Forces and potentials from energy bounds for ¹Σg⁺, ³Σu⁺ and ¹Σu⁺ in BeH₂⁴⁺ (line, R = 1.25 bohr)

Two electrons move in the continuum around fixed nuclei: H(1), Be and H(2) lie on a line in that order, with spacing R, where R = 1.25. In atomic units Ĥ = h₁ + h₂ + 1/r₁₂, with h = −∇²/2 − 1/r_H(1) − 4/r_Be − 1/r_H(2). Energies omit the nuclear repulsion, 2·4/1.25 + 1/2.5 = 6.8. The point group is D∞h, of whose rotations about the z axis only multiples of 45° are used to sort the states. In each of the sectors ¹Σg⁺ (totally symmetric), ³Σu⁺ (transforming like z) and ¹Σu⁺, the levels are E₀ ≤ E₁ ≤ …, with each multiplet counted once. What does an enclosure of E₀ prove about the exact state?

Bounds are rounded outwards (lower ones and ρ down, upper ones up), and the factor 2λ + 2c − s is rounded up. Relative widths come from the printed numbers.

Certified lower bounds on the levels of h include −9.603 (1σg), −3.899 (1σu), −3.519 (2σg), −2.205 (3σg), −1.844 (2σu) and −1.246 (3σu). Their sums bound the levels of Ĥ, as the repulsion is positive. Bazley's projection, 1/r₁₂ ≥ (Q r₁₂ Q)⁻¹ with Q spanned by the pairs of 43 orbitals, restores part of it:

sector | some low configurations without repulsion | Bazley's E₀ ≥ | Bazley's E₁ ≥
¹Σg⁺ | (1σg)² −19.206, 1σg 2σg −13.122, 1σg 3σg −11.808 | −17.046 | −12.204
³Σu⁺ | 1σg 1σu −13.502, 1σg 2σu −11.447, 1σg 3σu −10.849 | −12.603 | −10.934
¹Σu⁺ | 1σg 1σu −13.502, 1σg 2σu −11.447, 1σg 3σu −10.849 | −12.517 | −10.903

A normalized ψ of K correlated Gaussians has λ = ⟨Ĥ⟩ and r = (Ĥ − λ)ψ. Even with half its kinetic energy, h is certified to stay above −18.6. So with T the electrons' kinetic energy and any s > 0, Ĥ + c ≥ (T + s)/2 for c = 37.2 + s/2. Given ρ ≤ E₁ and μ ≥ ⟨r|(Ĥ + c)⁻¹|r⟩, the weighted Temple inequality bounds λ − E₀ by ε = μ(ρ + c)/(ρ − λ). Where Bazley's bound on E₀ is closer, ε is the distance to that. The part χ of ψ orthogonal to the exact state lies above ρ and has ⟨χ|Ĥ − E₀|χ⟩ ≤ ε, so ‖χ‖² ≤ b = ε/(ρ − λ) and ⟨χ|T|χ⟩ ≤ τ = 2ε + (2λ + 2c − s)b. By hydrogen's inequality ⟨χ|1/r|χ⟩ ≤ ‖χ‖‖∇χ‖, its 1/r₁₂ is at most √(bτ), and its Σ1/r over both electrons twice that. For an operator A ≥ 0, √⟨A⟩ obeys the triangle inequality, so the exact mean lies between the two values (√⟨ψ|A|ψ⟩ ± √⟨χ|A|χ⟩)², once the larger is divided by 1 − b. Each step is rounded outwards, with μ covering the rounding of λ, and each ± has one more unit in its last digit for the rounding of the root before it.

¹Σg⁺ has ρ = −12.204, s = 10 and c = 42.2. Some smaller bases give:

K | λ | μ | ε | b | τ | √(T in ψ) ± √τ | exact T
16 | −16.8592 | 0.00325 | 0.0210 | 0.00452 | 0.226 | 3.694 ± 0.477 | [10.3, 17.5]
32 | −16.86051 | 0.000258 | 0.00167 | 0.000359 | 0.0180 | 3.694 ± 0.136 | [12.6, 14.7]
64 | −16.8606107 | 1.37×10⁻⁵ | 0.0000883 | 1.90×10⁻⁵ | 0.000950 | 3.6941 ± 0.0310 | [13.41, 13.88]

At K = 128 (17 s), λ = −16.86061510 and μ = 9.25×10⁻⁷. Rounding up, ε = 0.00000596, b = 0.00000596/4.65661510 = 1.28×10⁻⁶, τ = 2·0.00000596 + 40.68·1.28×10⁻⁶ = 6.40×10⁻⁵ and √(bτ) = 9.06×10⁻⁶.

A | mean in ψ | its root ± √(bound in χ) | exact mean | relative width
T | 13.646189 | 3.69407 ± 0.00801 | [13.58, 13.71] | 0.95%
1/r₁₂ | 2.188789 | 1.47946 ± 0.00302 | [2.179, 2.198] | 0.87%
Σ1/r_H(1) | 1.606952 | 1.26766 ± 0.00427 | [1.596, 1.618] | 1.4%
Σ1/r_Be | 7.370422 | 2.71485 ± 0.00427 | [7.347, 7.394] | 0.64%

³Σu⁺ has ρ = −10.934, s = 10 and c = 42.2. Some smaller bases give:

K | λ | μ | ε | b | τ | √(T in ψ) ± √τ | exact T
16 | −12.586 | 0.00705 | 0.017 | 0.0103 | 0.542 | 3.133 ± 0.738 | [5.7, 15.2]
32 | −12.5896 | 0.000750 | 0.0134 | 0.00810 | 0.426 | 3.134 ± 0.654 | [6.1, 14.5]
64 | −12.58997 | 6.28×10⁻⁵ | 0.00119 | 0.000719 | 0.0378 | 3.134 ± 0.196 | [8.6, 11.1]

At K = 128 (16 s), λ = −12.589997 and μ = 6.33×10⁻⁶. Rounding up, ε = 0.000120, b = 0.000120/1.655997 = 7.25×10⁻⁵, τ = 2·0.000120 + 49.23·7.25×10⁻⁵ = 0.00381 and √(bτ) = 0.000526.

A | mean in ψ | its root ± √(bound in χ) | exact mean | relative width
T | 9.82007 | 3.1337 ± 0.0619 | [9.43, 10.22] | 8.0%
1/r₁₂ | 0.86613 | 0.9307 ± 0.0231 | [0.823, 0.910] | 10%
Σ1/r_H(1) | 1.82037 | 1.3492 ± 0.0326 | [1.73, 1.91] | 9.9%
Σ1/r_Be | 4.90886 | 2.2156 ± 0.0326 | [4.76, 5.06] | 6.1%

¹Σu⁺ has ρ = −10.903, s = 10 and c = 42.2. Some smaller bases give:

K | λ | μ | ε | b | τ | √(T in ψ) ± √τ | exact T
16 | −12.485 | 0.00799 | 0.032 | 0.0203 | 1.07 | 3.14 ± 1.05 | [4, 18]
32 | −12.4890 | 0.000959 | 0.0190 | 0.0120 | 0.632 | 3.142 ± 0.796 | [5, 16]
64 | −12.48943 | 7.32×10⁻⁵ | 0.00145 | 0.000915 | 0.0482 | 3.142 ± 0.221 | [8.5, 11.4]

At K = 128 (15 s), λ = −12.489459 and μ = 7.92×10⁻⁶. Rounding up, ε = 0.000157, b = 0.000157/1.586459 = 9.90×10⁻⁵, τ = 2·0.000157 + 49.43·9.90×10⁻⁵ = 0.00521 and √(bτ) = 0.000719.

A | mean in ψ | its root ± √(bound in χ) | exact mean | relative width
T | 9.87367 | 3.1422 ± 0.0723 | [9.42, 10.34] | 9.3%
1/r₁₂ | 0.92214 | 0.9603 ± 0.0270 | [0.87, 0.98] | 12%
Σ1/r_H(1) | 1.81423 | 1.3469 ± 0.0381 | [1.71, 1.92] | 12%
Σ1/r_Be | 4.91420 | 2.2168 ± 0.0381 | [4.74, 5.09] | 7.1%

The total energy E is E₀ ∈ [λ − ε, λ] plus the centres' own 6.8. The virial theorem gives the force on a uniform stretch, −R dE/dR = E + ⟨T⟩:

state | E | E + ⟨T⟩ | dE/dR | the frame tends to
¹Σg⁺ | [−10.0607, −10.0606] | [3.5193, 3.6494] | [−2.92, −2.81] | expand
³Σu⁺ | [−5.7902, −5.7899] | [3.6398, 4.4301] | [−3.55, −2.91] | expand
¹Σu⁺ | [−5.6897, −5.6894] | [3.7303, 4.6506] | [−3.73, −2.98] | expand

The exact means are ordered (with overlapping ones in braces) as follows.
T: {¹Σu⁺, ³Σu⁺} < ¹Σg⁺
1/r₁₂: {³Σu⁺, ¹Σu⁺} < ¹Σg⁺
Σ1/r_H(1): ¹Σg⁺ < {¹Σu⁺, ³Σu⁺}
Σ1/r_Be: {¹Σu⁺, ³Σu⁺} < ¹Σg⁺